Two coupled potential curves

(a) A particle on the line with two internal states has H = −d²/dx² + [[V₁, C], [C, V₂]] (ħ²/2m = 1), with V₁ = x² + 4x, V₂ = 9x² and C = 3. Enclose its lowest energy E₀.
(b) As in (a), with V₂ = 9x² + 2.

Bounds are rounded outwards (lower ones down, upper ones up). Gaps and percentages come from the rounded numbers as printed.

(a) Each channel obeys −d²/dx² ≥ W′ − W² with a W of its own. So with Uᵢ = Vᵢ + Wᵢ′ − Wᵢ², H ≥ E if U₁ > E and (U₁ − E)(U₂ − E) ≥ C² everywhere.

The uncoupled oscillators' W₁ = x + 2 and W₂ = 3x give the constants −3 and 3, so E₀ ≥ −√(3² + 9) = −3√2 > −4.243.

Take W₁ = W₂ = 2x/3 + 1, and E = −15/4. Then
  U₁ − E = 5x²/9 + 8x/3 + 41/12 = (5/9)(x + 12/5)² + 13/60
  U₂ − E = 77x²/9 − 4x/3 + 41/12
  (U₁ − E)(U₂ − E) − C² = 385x⁴/81 + 596x³/27 + 1489x²/54 + 41x/9 + 385/144 = (385/81)x²(x + 894/385)² + (6724/3465)(x + 385/328)² + 97x²/20790
so E₀ ≥ −15/4 = −3.75.

Take W₁ = 5x/6 + 3/2 and W₂ = 5x/3 + 2/3, and E = −7/2. Then
  U₁ − E = 11x²/36 + 3x/2 + 25/12 = (11/36)(x + 27/11)² + 8/33
  U₂ − E = 56x²/9 − 20x/9 + 85/18
  (U₁ − E)(U₂ − E) − C² = 154x⁴/81 + 701x³/81 + 7175x²/648 + 265x/108 + 181/216 = (154/81)(x² + 701x/308 + 1/4)² + (6821/24948)(x + 3619/6821)² + 354800/552501
so E₀ ≥ −7/2 = −3.5.

Upper bound. Put exp(−a(x − bᵢ)²/2) in channel i, with overlap exp(−a(b₁ − b₂)²/4). For a = 1, b₁ = −7/4 and b₂ = −3/4, the channels' energies are 1/2 + 1/2 − 63/16 = −47/16 and 1/2 + 9/2 + 81/16 = 161/16, and their coupling is 3e^(−1/4). So E₀ ≤ 57/16 − √((13/2)² + 9e^(−1/2)) < −3.344.

So −3.500 ≤ E₀ ≤ −3.344, a gap of 18% of the height above the lower adiabatic curve's minimum (0.875). Numerically (uncertified) E₀ ≈ −3.3606. On the same scale the lower bounds −4.243, −3.750 and −3.500 miss it by 101%, 45% and 16%, and the upper by 1.9%.

(b) The uncoupled oscillators' W₁ = x + 2 and W₂ = 3x give the constants −3 and 5, so E₀ ≥ 1 − √(4² + 9) = −4.

Take W₁ = W₂ = 3x/4 + 11/8, and E = −7/2. Then
  U₁ − E = 7x²/16 + 31x/16 + 151/64 = (7/16)(x + 31/14)² + 3/14
  U₂ − E = 135x²/16 − 33x/16 + 279/64
  (U₁ − E)(U₂ − E) − C² = 945x⁴/256 + 1977x³/128 + 9123x²/512 + 1833x/512 + 5265/4096 = (x + 1/10)²[(945/256)(x + 251/126)² + 433/3360] + (1/16)(x + 191/50)² + 141/625
so E₀ ≥ −7/2 = −3.5.

Take W₁ = 7x/8 + 13/8 and W₂ = 3x/2 + 3/4, and E = −17/5. Then
  U₁ − E = 15x²/64 + 37x/32 + 523/320 = (15/64)(x + 37/15)² + 5/24
  U₂ − E = 27x²/4 − 9x/4 + 507/80
  (U₁ − E)(U₂ − E) − C² = 405x⁴/256 + 1863x³/256 + 50769x²/5120 + 1869x/512 + 34761/25600 = (405/256)(x² + 23x/10 + 2/5)² + (9/32)(x + 631/480)² + 506831/819200
so E₀ ≥ −17/5 = −3.4.

For a = 1, b₁ = −11/6 and b₂ = −5/6, the channels' energies are 1/2 + 1/2 − 143/36 = −107/36 and 1/2 + 9/2 + 33/4 = 53/4, and their coupling is 3e^(−1/4). So E₀ ≤ 185/36 − √((73/9)² + 9e^(−1/2)) < −3.302.

So −3.400 ≤ E₀ ≤ −3.302, a gap of 11% of the height above the lower adiabatic curve's minimum (0.913). Numerically (uncertified) E₀ ≈ −3.3095. On the same scale the lower bounds −4.000, −3.500 and −3.400 miss it by 76%, 21% and 9.9%, and the upper by 0.82%.